A donor with 27 nuclei, in a field

An electron spin 1/2 has H = 60 Sᶻ + Σ A S·I (model values, MHz) with 1 × ³¹P (I = 1/2, A = 20), 2 × ²⁹Si (I = 1/2, A = 15), 12 × ²⁹Si (I = 1/2, A = 5) and 12 × ²⁹Si (I = 1/2, A = 1). Bound the lowest energy E at M = Sᶻ + Σ Iᶻ = −6, 0 and 10.

Bounds are rounded outwards (lower ones down, upper ones up), and the pieces' minima and the coefficients in Hψ/ψ are rounded down. Gains and percentages come from the printed bounds.

A star of bonds has no sign problem, so by Perron–Frobenius each group's total spin K is maximal in the lowest state, K = (1/2, 1, 6, 6). Give each a piece A S·K + βSᶻ − μm, with m = Sᶻ + Kᶻ. These sum to H − μM if Σβ = 60 + 3μ, and then E ≥ μM + the sum of their minima. Their lower Breit–Rabi levels are −A/4 − μm − ½√(A²(K+½)² + 2Aβm + β²), or AK/2 ± β/2 − μm in the stretched states m = ±(K+½). With μ = 0, β = (32, 27, 1, 0) gives E ≥ −23.868 − 24.000 − 17.926 − 3.500 = −69.294 at every M.

Barta's bound is E ≥ min Hψ/ψ for any ψ > 0, with the off-diagonal elements made negative. View a group as 2K qubits with n up, and take ψ = Π zⁿ. To the diagonal energy, flip-flops add −Σ|A|z(2K − n)/2 with the electron up, and −Σ|A|n/(2z) with it down.

M = −6. The basis state Sᶻ = −1/2, Kᶻ = (1/2, 1, −1, −6) gives E ≤ −(60 + 20×1/2 + 15×1 − 5×1 − 1×6)/2 = −37. With μ = −1.8 the minima are:
  A = 20, β = 13, at m = 0: −5 − ½√(20² + 13²) ≥ −16.927
  A = 15, β = 7, at m = 1/2: −3.75 + 0.9 − ½√(22.5² + 105 + 7²) ≥ −15.698
  A = 5, β = 28, at m = −3/2: −1.25 − 2.7 − ½√(32.5² − 420 + 28²) ≥ −22.794
  A = 1, β = 6.6, at m = −13/2 (stretched): 3 − 3.3 − 11.7 ≥ −12.000
So E ≥ −16.927 − 15.698 − 22.794 − 12.000 + 10.8 = −56.619. With z = (1.5, 1.5, 0.99, 0.11), Hψ/ψ is at least:
  electron up, Σn = 7: −68.36 + 25n₁ + 18.75n₂ + 4.975n₃ + 0.555n₄, least at (0, 0, 0, 7): −64.475
  electron down, Σn = 8: 0.5 − 16.667n₁ − 12.5n₂ − 5.026n₃ − 5.046n₄, least at (1, 2, 0, 5): −66.397
So E ≥ −66.397 by Barta. Diagonalizing 84 states certifies [−45.249, −45.248], with ⟨Kᶻ⟩ ≈ (0.35, 0.68, −0.74, −5.92).

M = 0. The basis state Sᶻ = −1/2, Kᶻ = (1/2, 1, 5, −6) gives E ≤ −(60 + 20×1/2 + 15×1 + 5×5 − 1×6)/2 = −52. With μ = −0.8 the minima are:
  A = 20, β = 21, at m = 0: −5 − ½√(20² + 21²) ≥ −19.500
  A = 15, β = 14.6, at m = 1/2: −3.75 + 0.4 − ½√(22.5² + 219 + 14.6²) ≥ −18.667
  A = 5, β = 13, at m = 7/2: −1.25 + 2.8 − ½√(32.5² + 455 + 13²) ≥ −18.946
  A = 1, β = 9, at m = −11/2: −0.25 − 4.4 − ½√(6.5² − 99 + 9²) ≥ −7.113
So E ≥ −19.500 − 18.667 − 18.946 − 7.113 = −64.226. With z = (1.7, 1.7, 1.7, 1), Hψ/ψ is at least:
  electron up, Σn = 13: −100 + 27n₁ + 20.25n₂ + 6.75n₃ + n₄, least at (0, 0, 1, 12): −81.25
  electron down, Σn = 14: 0.5 − 15.883n₁ − 11.912n₂ − 3.971n₃ − n₄, least at (1, 2, 11, 0): −82.888
So E ≥ −82.888 by Barta. Diagonalizing 146 states certifies [−55.7913, −55.7912], with ⟨Kᶻ⟩ ≈ (0.47, 0.95, 4.98, −5.94).

M = 10. The basis state Sᶻ = −1/2, Kᶻ = (1/2, 1, 6, 3) gives E ≤ −(60 + 20×1/2 + 15×1 + 5×6 + 1×3)/2 = −59. With μ = −0.25 the minima are:
  A = 20, β = 28.3, at m = 0: −5 − ½√(20² + 28.3²) ≥ −22.327
  A = 15, β = 22.55, at m = 1/2: −3.75 + 0.125 − ½√(22.5² + 338.25 + 22.55²) ≥ −22.017
  A = 5, β = 3.5, at m = 9/2: −1.25 + 1.125 − ½√(32.5² + 157.5 + 3.5²) ≥ −17.633
  A = 1, β = 4.9, at m = 7/2: −0.25 + 0.875 − ½√(6.5² + 34.3 + 4.9²) ≥ −4.389
So E ≥ −22.327 − 22.017 − 17.633 − 4.389 − 2.5 = −68.866. With z = (3.05, 3.05, 10.7, 57.5), Hψ/ψ is at least:
  electron up, Σn = 23: −742.75 + 40.5n₁ + 30.375n₂ + 29.25n₃ + 29.25n₄, least at (0, 0, 12, 11): −70
  electron down, Σn = 24: 0.5 − 13.279n₁ − 9.96n₂ − 2.734n₃ − 0.509n₄, least at (1, 2, 12, 9): −70.088
So E ≥ −70.088 by Barta. Diagonalizing 36 states certifies [−61.6771, −61.6770], with ⟨Kᶻ⟩ ≈ (0.49, 0.99, 5.95, 3.05).

Each bound's distance from the upper end of E's enclosure, relative to that end's gain below the basis state. The last two bounds optimize a log ψ that is quadratic in the n's:
M | gain | pieces | Barta | quadratic, lower | quadratic, upper
−6 | 8.248 | 138% | 256% | −46.34 (13%) | −45.219 (0.35%)
0 | 3.7912 | 222% | 715% | −56.61 (22%) | −55.7814 (0.26%)
10 | 2.677 | 269% | 314% | −62.13 (17%) | −61.6753 (0.064%)